Lowest energy at 3 flux quanta per cell in a hexagonal lattice with plane group p3m1

A spinless charge in the infinite plane has H = (−i∇ − A)² + V, with

V = −0.1 C₁ − 0.1 C₂ − 0.1 C₃
C₁ = sin x − sin y − sin(x − y)
C₂ = cos(2x − y) + cos(x − 2y) + cos(x + y)
C₃ = sin 2x − sin 2y − sin(2x − 2y)

The coordinates are the phases bᵢ·r of the cell's reciprocal basis, so ∇² = ∂x² + ∂x∂y + ∂y², with energies in units of ħ²b₁²/2m. Reciprocal vectors G = (h, j) have integer entries, and |G|² = h² + hj + j². Lengths are in units of 1/b₁. The field B = curl A is uniform, and B times the cell's area is 2π × 3. Bound the bottom E₀ of the spectrum.

Bounds are rounded outwards (lower ones down, upper ones up) unless marked ≈, and the factors exp(−X/2) and √(1 − exp(−X)) below are rounded up. Percentages come from the printed numbers.

The cell's area is 4π²/√0.75, so B ≈ 0.4134967, and without V the Landau levels are (2n + 1)B. Term by term V ≥ −(0.1×3 + 0.1×3 + 0.1×3) = −0.9, and subdividing the cell proves V ≥ v = −0.301. Hence E₀ ≥ B + v ≥ 0.112. By the diamagnetic inequality, E₀ is also at least its value with no field, which plane waves put above −0.025. To mix the two, let K = (−i∇ − A)² ≥ B and write H = 0.8K + (0.2K + V). The bracket is at least the bottom of −0.2∇² + V, which plane waves put above −0.108. So E₀ ≥ 0.8B − 0.108 ≥ 0.222, better than either.

Let P project on the lowest Landau level. It turns a wave exp(iG·r) into exp(−X/2) times a unitary, with X = |G|²/2B. These are the waves of V and V²:

wave | G² | sum of coefficients' sizes ≤ | X | exp(−X/2) ≤
C₁ | 1 | 3 | 1.21 | 0.547
C₂ | 3 | 3 | 3.628 | 0.164
C₃ | 4 | 3 | 4.837 | 0.090
C₅ = cos 2x + cos 2y + cos(2x − 2y) | 4 | 3 | 4.837 | 0.090
C₆ = cos(3x − 2y) + cos(3x − y) + cos(2x − 3y) + cos(2x + y) + cos(x − 3y) + cos(x + 2y) | 7 | 6 | 8.46 | 0.015
C₉ = cos(4x − 2y) + cos(2x − 4y) + cos(2x + 2y) | 12 | 3 | 14.5 | 0.001
C₁₀ = sin(4x − 3y) − sin(4x − y) + sin(3x − 4y) − sin(3x + y) − sin(x − 4y) + sin(x + 3y) | 13 | 6 | 15.7 | 0.001
C₁₁ = cos 4x + cos 4y + cos(4x − 4y) | 16 | 3 | 19.3 | 0.001

So ‖PVP‖ ≤ 0.3×0.547 + 0.3×0.164 + 0.3×0.09 = 0.2403. Each wave leaks out of the level with amplitude √(1 − exp(−X)), so the squared coupling to higher levels is at most (0.3×0.838 + 0.3×0.987 + 0.3×0.997)² ≤ 0.7168. It's also at most ‖PV²P‖, and
V² = 0.045 − 0.02 C₃ − 0.015 C₅ + 0.01 C₆ + 0.015 C₉ − 0.01 C₁₀ − 0.005 C₁₁
makes that at most 0.045 + 0.06×0.09 + 0.045×0.09 + 0.06×0.015 + 0.045×0.001 + 0.06×0.001 + 0.015×0.001 ≤ 0.0555. The two blocks of H are at least B − 0.2403 ≥ 0.1731 and 3B + v ≥ 0.9394. The 2×2 matrix with that diagonal and squared coupling 0.0555 gives E₀ ≥ 0.106, which is no improvement. From above, the level's Gaussian state damps each wave by exp(−X). Centred at (2/3, 4/3)π, where C₁ ≈ 2.60, C₂ ≈ 3.00 and C₃ ≈ −2.60, it gives E₀ ≤ 0.331.

The unitaries for (1, 0) and (0, 1) commute up to exp(±2πi × 1/3), so they reduce to 3×3 clock and shift matrices, times phases exp(iθ₁) and exp(iθ₂). Now let P keep N levels. At each θ, Ritz's method gives an upper bound. Any E < (2N + 1)B + v is a lower one if no eigenvalue falls below it on subtracting [PV²P − (PVP)²]/[(2N + 1)B + v − E] (Schur). The best state's energy is stationary in θ, so a grid of half-spacing δ misses it by at most ½Σ|V(G)|(|h| + |j|)²δ² ≈ 2.60δ², an allowance that the lower bounds include.

N | (2N + 1)B + v | E₀ ≥ | E₀ ≤ | width/(B − E₀) | allowance for θ | time
1 | 0.94 | 0.251 | 0.294 | 33% | 0.00098 | 0.99 s
2 | 1.77 | 0.273 | 0.290 | 13% | 0.00011 | 0.9 s
4 | 3.42 | 0.2810 | 0.2846 | 2.7% | 1.2×10⁻⁵ | 1.2 s
8 | 6.73 | 0.28190 | 0.28236 | 0.35% | 1.2×10⁻⁵ | 1.7 s
20 | 16.65 | 0.281982 | 0.281996 | 0.011% | 1.2×10⁻⁵ | 6.0 s

So 0.281982 ≤ E₀ ≤ 0.281996, and the lattice lowers the energy by between 0.131500 and 0.131515. The lowest level's upper bound alone finds 91% of the proved 0.131500. At other fields:

flux quanta | B | E₀ | B − E₀
0 | 0 | [−0.025, −0.024] | [0.024, 0.025]
2 | 0.2757 | [0.177, 0.178] | [0.097, 0.099]
3 | 0.4134967 | [0.281982, 0.281996] | [0.131500, 0.131515]
6 | 0.82699 | [0.638, 0.639] | [0.187, 0.189]